Weighted cluster bounds for the spinless model with two repulsions on the tetragonal lattice at n = 3/8

Spinless fermions move on an infinite three-dimensional lattice. The bond vectors, in the lattice basis, are of four types:
  α (in the layers): (1,0,0), (0,1,0), with t = 1, V = 4
  β (between layers): (0,0,1), with t = 0.3, V = 1.2
  γ (farther pairs): (1,1,0), (1,−1,0), with t = 0, V = 2
  δ (farther pairs): (1,0,1), (1,0,−1), (0,1,1), (0,1,−1), with t = 0, V = 2
Each site has 18 bonds.

  H = Σ_bonds [−t T_ij + V n_i n_j],

with T_ij = c†_i c_j + h.c. and n_i = c†_i c_i. There are n = 3/8 fermions per site, and e is the ground-state energy per site. How well do clusters of 2 to 14 sites bound e from below?

Bounds are rounded outwards (lower ones down, upper ones up). Unless stated otherwise, gaps and percentages come from the printed numbers.

Single bonds. First write H as a sum of two-site operators h.
  α, 2 per cell: h = −T_12 + 4 n_1 n_2. With N = 0 to 2 fermions the lowest levels are 0, −1 and 4.
  β, 1 per cell: h = −0.3 T_12 + 1.2 n_1 n_2. The levels are 0, −0.3 and 1.2.
  γ, 2 per cell: h = 2 n_1 n_2. The levels are 0, 0 and 2.
  δ, 4 per cell: the same h as γ.
The minima add, so e ≥ 2 × (−1) − 0.3 + 2 × (0) + 4 × (0) = −2.3000.

Upper bounds come from trial states. Uncorrelated sites, filled at random, have energy 2.98125. A Hartree–Fock state in a doubled cell (densities that differ by up to 0.71 on equivalent sites) gives e ≤ 1.2267. Separate rods holding 1/3 of the bonds, in matrix-product states of bond dimension 50, give e ≤ 1.8208. A gap is the distance from a lower bound to 1.2267, relative to the energy 2.98125 − 1.2267 ≈ 1.7546 gained over the uncorrelated sites.

Anderson's clusters. Averaging a ground state over the lattice's symmetries keeps its energy and gives equivalent terms equal means. So if a cluster operator h has the same total coefficient, for each type of term, as one cell of H − μ Σ n_i, then e − 0.375μ = ⟨h⟩, which is at least the lowest level λ of h over all sectors of particle number. Each bound has its own best μ, and a cluster's means refer to a mixture of the lowest states of h with the right density. Several clusters (I, II, …) may share h, and then their λ add. In equal sharing, each of them counts once for every symmetric copy that it has per cell. The table gives the lower bound on e when each total is shared equally, and when the shares are optimized. Sites are named by position, so 100 is the site at (1,0,0).
row | sites | shape | bonds | largest sector | equal weights | optimized | gap | seconds
(a) | 000 001 010; 000 010 100 | triangle; triangle | 1α 1β 1δ; 2α 1γ | 3 | −1.3576 | −0.8010 | 116% | <0.1
(b) | 000 001 010 100 | complete graph | 2α 1β 1γ 2δ | 6 | −0.4199 | 0.0805 | 65% | <0.1
(c) | 000 001 010 100 110 | seven triangles | 4α 1β 2γ 2δ | 10 | −0.2945 | 0.5843 | 37% | <0.1
(d) | 000 001 010 011 100 110 | twelve triangles | 5α 2β 2γ 4δ | 20 | 0.2023 | 0.6602 | 32% | 0.1
(e) | 000 001 002 011 101 111 | ten triangles | 4α 2β 2γ 4δ | 20 | −0.4740 | 0.6180 | 35% | 0.1
(f) | 001 010 011 021 101 111 121 | 13 triangles | 7α 1β 4γ 3δ | 35 | −0.3652 | 0.7114 | 29% | 0.2
(g) | 000 001 010 011 100 101 110 | 20 triangles | 6α 3β 3γ 6δ | 35 | 0.5474 | 0.7371 | 28% | 0.2
(h) | 000 001 010 011 100 101 110 111 | 32 triangles | 8α 4β 4γ 8δ | 70 | 0.8046 | 0.8046 | 24% | <0.1
(i) | 000 001 010 011 020 100 101 110 111 | 35 triangles | 9α 4β 5γ 9δ | 126 | 0.1520 | 0.8541 | 21% | 0.9
(j) | 001 010 011 012 021 101 110 111 121 | 25 triangles | 8α 3β 4γ 9δ | 126 | −0.3037 | 0.8612 | 21% | 0.5
(k) | 000 001 010 011 020 100 101 110 111 120 | 40 triangles | 11α 4β 6γ 10δ | 252 | 0.4377 | 0.9066 | 18% | 0.9
(l) | 001 010 011 012 021 101 110 111 112 121 | 32 triangles | 9α 4β 4γ 12δ | 252 | −0.2629 | 0.8832 | 20% | 0.5
(m) | 000 001 010 011 020 021 100 101 110 111 120 121 | 60 triangles | 14α 6β 8γ 14δ | 924 | 0.4733 | 0.9553 | 15% | 1
(n) | 010 011 020 100 101 110 111 120 121 210 211 220 | 48 triangles | 12α 5β 10γ 12δ | 924 | 0.2717 | 0.9620 | 15% | 3
(o) | 000 001 010 011 020 021 100 101 110 111 120 121 200 210 | 70 triangles | 17α 6β 11γ 16δ | 3432 | 0.2203 | 0.9886 | 14% | 24
(p) | 001 010 011 012 021 100 101 102 110 111 112 121 201 211 | 63 triangles | 14α 6β 9γ 20δ | 3432 | 0.0418 | 0.9724 | 14% | 5
With equal weights (e), (f), (i), (j), (k), (l), (m), (n), (o) and (p) each lose to some smaller cluster. Optimized, (i) with 9 sites beats every equal-weight row. At equal size, optimized (j) beats (i) and (n) beats (m) despite having fewer bonds.

Number the sites as listed, from 1. Row (a) has bonds α 13, β 12, δ 23 in I and α 12 13, γ 23 in II. Its optimized weights, at μ = 17.98, round to
  h on I = −1.85 T_13 − 0.3 T_12 − 0.33 n_1 n_3 + 1.2 n_1 n_2 + 8 n_2 n_3 − 0.95 n_1 − 3.11 n_2 − 1.83 n_3.
  h on II = −0.15(T_12 + T_13)/2 + 8.33(n_1 n_2 + n_1 n_3)/2 + 4 n_2 n_3 − 4 n_1 − 8.09(n_2 + n_3)/2.
With 0, 1, 2, … fermions the lowest levels are about 0.00, −3.412, −3.414, 2.98 on I; 0.00, −4.131, −4.134, 0.24 on II. The proved minima give e ≥ −3.4140 − 4.1343 + 17.98 × 0.375 = −0.8058. A separate certificate, not shown, has less rounded coefficients, and its own minima over all particle numbers give −0.8010.

Row (c) has bonds α 13 14 35 45, β 12, γ 15 34, δ 23 24. Its optimized weights, at μ = 11.41, round to
  h = −0.95(T_13 + T_14)/2 − 1.05(T_35 + T_45)/2 − 0.3 T_12 + 5.53(n_1 n_3 + n_1 n_4)/2 + 2.47(n_3 n_5 + n_4 n_5)/2 + 1.2 n_1 n_2 + 0.33 n_1 n_5 + 3.67 n_3 n_4 + 8(n_2 n_3 + n_2 n_4)/2 − 1.99 n_1 − 2.36 n_2 − 6.48(n_3 + n_4)/2 − 0.58 n_5.
The levels are about 0.00, −3.693, −3.696, −3.701, 1.15, 9.79. The proved minimum gives e ≥ −3.7014 + 11.41 × 0.375 ≥ 0.5773. A separate certificate with less rounded coefficients gives 0.5843.

Row (d) has bonds α 13 15 24 36 56, β 12 34, γ 16 35, δ 14 23 25 46. Its optimized weights, at μ = 12.32, round to
  h = −0.41 T_13 − 0.9(T_15 + T_36)/2 − 0.25 T_24 − 0.44 T_56 − 0.3(T_12 + T_34)/2 + 2.72 n_1 n_3 + 4.47(n_1 n_5 + n_3 n_6)/2 − 0.59 n_2 n_4 + 1.4 n_5 n_6 + 1.2(n_1 n_2 + n_3 n_4)/2 + 4(n_1 n_6 + n_3 n_5)/2 + 4.23(n_1 n_4 + n_2 n_3)/2 + 3.77(n_2 n_5 + n_4 n_6)/2 − 5.77(n_1 + n_3)/2 − 2.21(n_2 + n_4)/2 − 4.34(n_5 + n_6)/2.
The levels are about 0.00, −3.53, −3.965, −3.960, −2.41, 1.55, 8.88. The proved minimum gives e ≥ −3.9653 + 12.32 × 0.375 = 0.6547. A separate certificate with less rounded coefficients gives 0.6602.

Row (g) has bonds α 13 15 24 26 37 57, β 12 34 56, γ 17 35 46, δ 14 16 23 25 47 67. In its certificate, at μ = 12.08, h is the sum over rows of the coefficient times the average of the operators.
operators | equal share | mean at equal shares (uncertified) | optimized coefficient, rounded
T_ij on α bonds, total −2:
  T_13, T_15 | 1/3 | 0.34 | −0.76
  T_24, T_26 | 1/3 | 0.50 | −0.51
  T_37, T_57 | 1/3 | 0.43 | −0.73
T_ij on β bonds, total −0.3:
  T_12 | 1/3 | 0.01 | −0.11
  T_34, T_56 | 2/3 | 0.31 | −0.19
n_i n_j on α bonds, total 8:
  n_1 n_3, n_1 n_5 | 1/3 | 0.02 | 4.29
  n_2 n_4, n_2 n_6 | 1/3 | 0.02 | 0.33
  n_3 n_7, n_5 n_7 | 1/3 | 0.02 | 3.38
n_i n_j on β bonds, total 1.2:
  n_1 n_2 | 1/3 | 0.04 | 0.68
  n_3 n_4, n_5 n_6 | 2/3 | 0.26 | 0.52
n_i n_j on γ bonds, total 4:
  n_1 n_7 | 1/3 | 0.0007 | 2.13
  n_3 n_5 | 1/3 | 0.29 | 1.44
  n_4 n_6 | 1/3 | 0.20 | 0.43
n_i n_j on δ bonds, total 8:
  n_1 n_4, n_1 n_6 | 1/3 | 0.04 | 2.92
  n_2 n_3, n_2 n_5 | 1/3 | 0.07 | 2.77
  n_4 n_7, n_6 n_7 | 1/3 | 0.05 | 2.31
n_i, total −12.08:
  n_1 | 1/7 | 0.10 | −3.01
  n_2 | 1/7 | 0.27 | −0.92
  n_3, n_5 | 2/7 | 0.53 | −3.98
  n_4, n_6 | 2/7 | 0.49 | −1.91
  n_7 | 1/7 | 0.21 | −2.26
The levels are about 0.00, −3.29, −3.791, −3.795, −3.795, −1.72, 1.97, 9.12. The proved minimum gives e ≥ −3.7953 + 12.08 × 0.375 = 0.7347. A separate certificate with less rounded coefficients gives 0.7371. Equal weights let ⟨n_3⟩ exceed ⟨n_1⟩ by 0.43, and the optimum brings both to about 0.38.

Reweighting (g) gains 0.1897, or 28% of its gap at equal weights. By the unrounded bounds of separate runs, reweighting only n_i gives 31% of that gain, only T_ij gives 23% and only n_i n_j gives 16%. Reweighting all but n_i gives 40%, all but T_ij gives 99% and all but n_i n_j gives 44%.

The gap 0.4896 of (g) splits among the terms of H by the difference of their uncertified means:
term | coefficient per site | mean in the bound | in the best trial state | part of the gap
T_ij on α bonds | −2 | 0.41228 | 0.13931 | 0.5459
T_ij on β bonds | −0.3 | 0.21310 | 0.18100 | 0.0096
n_i n_j on α bonds | 8 | 0.03173 | 0.01092 | −0.1665
n_i n_j on β bonds | 1.2 | 0.19831 | 0.24925 | 0.0611
n_i n_j on γ bonds | 4 | 0.18660 | 0.26178 | 0.3007
n_i n_j on δ bonds | 8 | 0.04843 | 0.01576 | −0.2614
These approximate parts add up to 0.4894.

Result: 0.9886 ≤ e ≤ 1.2267, a gap of 14%. The lower bound comes from row (o), by a separate certificate that is not shown.